19 + 6 unequal charges on the sphere S² with the Yukawa repulsion exp(−2r)/r

25 classical particles lie on the unit sphere in ℝ³: 19 of kind A with charge q = 1 and 6 of kind B with charge q = 3. A pair at chord distance r has the energy qq′ times exp(−2r)/r. Enclose the lowest total energy E₀.

Bounds are rounded outwards (lower ones down, upper ones up). Unless stated otherwise, gaps come from the printed bounds.

Write exp(−2r)/r as f(t), with t = x·y = 1 − r²/2. The zonal polynomials of S² are P₁ = t, P₂ = (3t² − 1)/2, P₃ = (5t³ − 3t)/2, P₄ = (35t⁴ − 30t² + 3)/8, … By the addition theorem, Σ_ij z_i z_j P_k(t_ij) ≥ 0 for any weights z.

First take z = q. Then any h = Σ c_k P_k ≤ f with c₁, c₂, … ≥ 0 gives E₀ ≥ [1369c₀ − 73h(1)]/2, as Σq = 37 and Σq² = 73. That is the Delsarte–Yudin problem for M = 1369/73 ≈ 18.753 equal particles. If their low multipoles vanished, a particle's partners would have Σ t^j = M⟨t^j⟩ − 1, with the uniform average ⟨t^j⟩, that is −1, 5.2511, −1, 2.7507, −1, 1.6791, … The best h of degree m touches f at the nodes t of their Gauss or Radau rule, with weights w, and proves 36.5 Σ w f. The table uses the unrounded t and w.
m | t (w) | f(t) | lower bound
1 | −0.056 (17.75) | 0.03759 | 24.3
2 | −1 (4.39), 0.254 (13.36) | 0.009158, 0.07111 | 36.1
3 | −0.609 (8.69), 0.473 (9.06) | 0.01542, 0.1251 | 46.2
4 | −1 (1.89), −0.354 (8.79), 0.565 (7.07) | 0.009158, 0.02262, 0.1663 | 50.80
5 | −0.805 (4.52), −0.123 (7.5), 0.621 (5.74) | 0.01177, 0.03330, 0.2011 | 53.15
6 | −1 (0.86), −0.677 (4.85), −0.037 (6.69), 0.635 (5.34) | 0.009158, 0.01400, 0.03898, 0.2120 | 53.64

A single h touches f at the same t for all pairs, whatever their charges. Instead give pairs of the kinds a and b their own h_ab = c_ab + Σ G_k[a, b] P_k ≤ f. If the matrices G_k are positive semidefinite, each multipole term T_k = ½ Σ_ij q_i q_j G_k[a_i, a_j] P_k(t_ij) is nonnegative, and E is a constant plus Σ_pairs qq′(f − h_ab) + Σ T_k. A certificate of degree 4, checked in interval arithmetic, is
h_AA = 0.11235 + 0.236 P₁ + 0.212 P₂ + 0.1453 P₃ + 0.0661 P₄
h_AB = 0.10665 + 0.2026 P₁ + 0.1679 P₂ + 0.0975 P₃ + 0.0347 P₄
h_BB = 0.09795 + 0.174 P₁ + 0.133 P₂ + 0.0661 P₃ + 0.0183 P₄
The G_k pass an exact positivity test, with determinants 1.7×10⁻⁵, 5.6×10⁻⁶, 9.8×10⁻⁵, 5.5×10⁻⁶. The constant is qq′c_ab for each pair, less ½q² Σ_k G_k[a, a] for each particle:
E₀ ≥ 171 × 0.11235 + 342 × 0.10665 + 135 × 0.09795 − 9.5 × 0.6594 − 27 × 0.3914 = 52.0773.

Semidefinite programs give the best certificates. The middle columns are the dual optimum's nearest shell with at least 0.05 partners, as t (partners), and are uncertified.
degree | A around A | A around B | B around B | lower bound | seconds
1 | −0.004 (18) | −0.059 (19) | −0.115 (5) | 24.4 | 0.08
2 | 0.325 (14.16) | 0.25 (13.51) | 0.168 (4.12) | 36.4 | 0.1
4 | 0.664 (7.68) | 0.554 (6.59) | 0.431 (2.71) | 52.12 | 0.2
6 | 0.773 (4.51) | 0.624 (5.76) | 0.45 (2.1) | 56.50 | 0.3
8 | 0.79 (3.19) | 0.653 (6.57) | 0.466 (0.76) | 57.282 | 0.4
13 | 0.788 (2.89) | 0.663 (6.91) | 0.492 (0.07) | 57.406 | 0.7
22 | 0.789 (2.9) | 0.662 (6.86) | 0.491 (0.12) | 57.408 | 1.4

The best of 800 numerical descents (point group C1) has its nearest pairs in these ranges (up to four in a row).
pairs | t (partners) | energy of all such pairs
A around A | 0.83 to 0.68 (3.26), 0.55 (0.11), 0.46 to 0.19 (3.68), 0.08 to −0.96 (10.95) | 19.122
A around B | 0.7 to 0.59 (5.83), 0.31 to 0.02 (4.83), −0.21 to −0.5 (4.17), −0.59 (0.17) | 31.796
B around B | 0.54 to 0.48 (1), 0.01 to −0.1 (2), −0.19 (0.33), −0.51 (0.33) | 6.656
So 57.408 ≤ E₀ ≤ 57.574. Relative to the upper bound, the gap is 6.8% with a single h of degree 6, and with matrices 58% at degree 1, 37% at 2, 9.5% at 4, 1.9% at 6, 0.51% at 8, 0.29% at 13 and 0.29% at 22.

From unrounded values, the last gap comes from f − h on AA pairs (22%), f − h on AB pairs (21%), T₈ (9%), T₂ (7%) and other terms, each no larger (41% in all). In the degree-22 certificate, the top eigenvectors of G₁, G₂, …, times the charges, weight a B 2.39, 2.13, 1.8, 1.39, 0.91, 0.36, −0.29, −1.1 times as much as an A, against the charge ratio 3.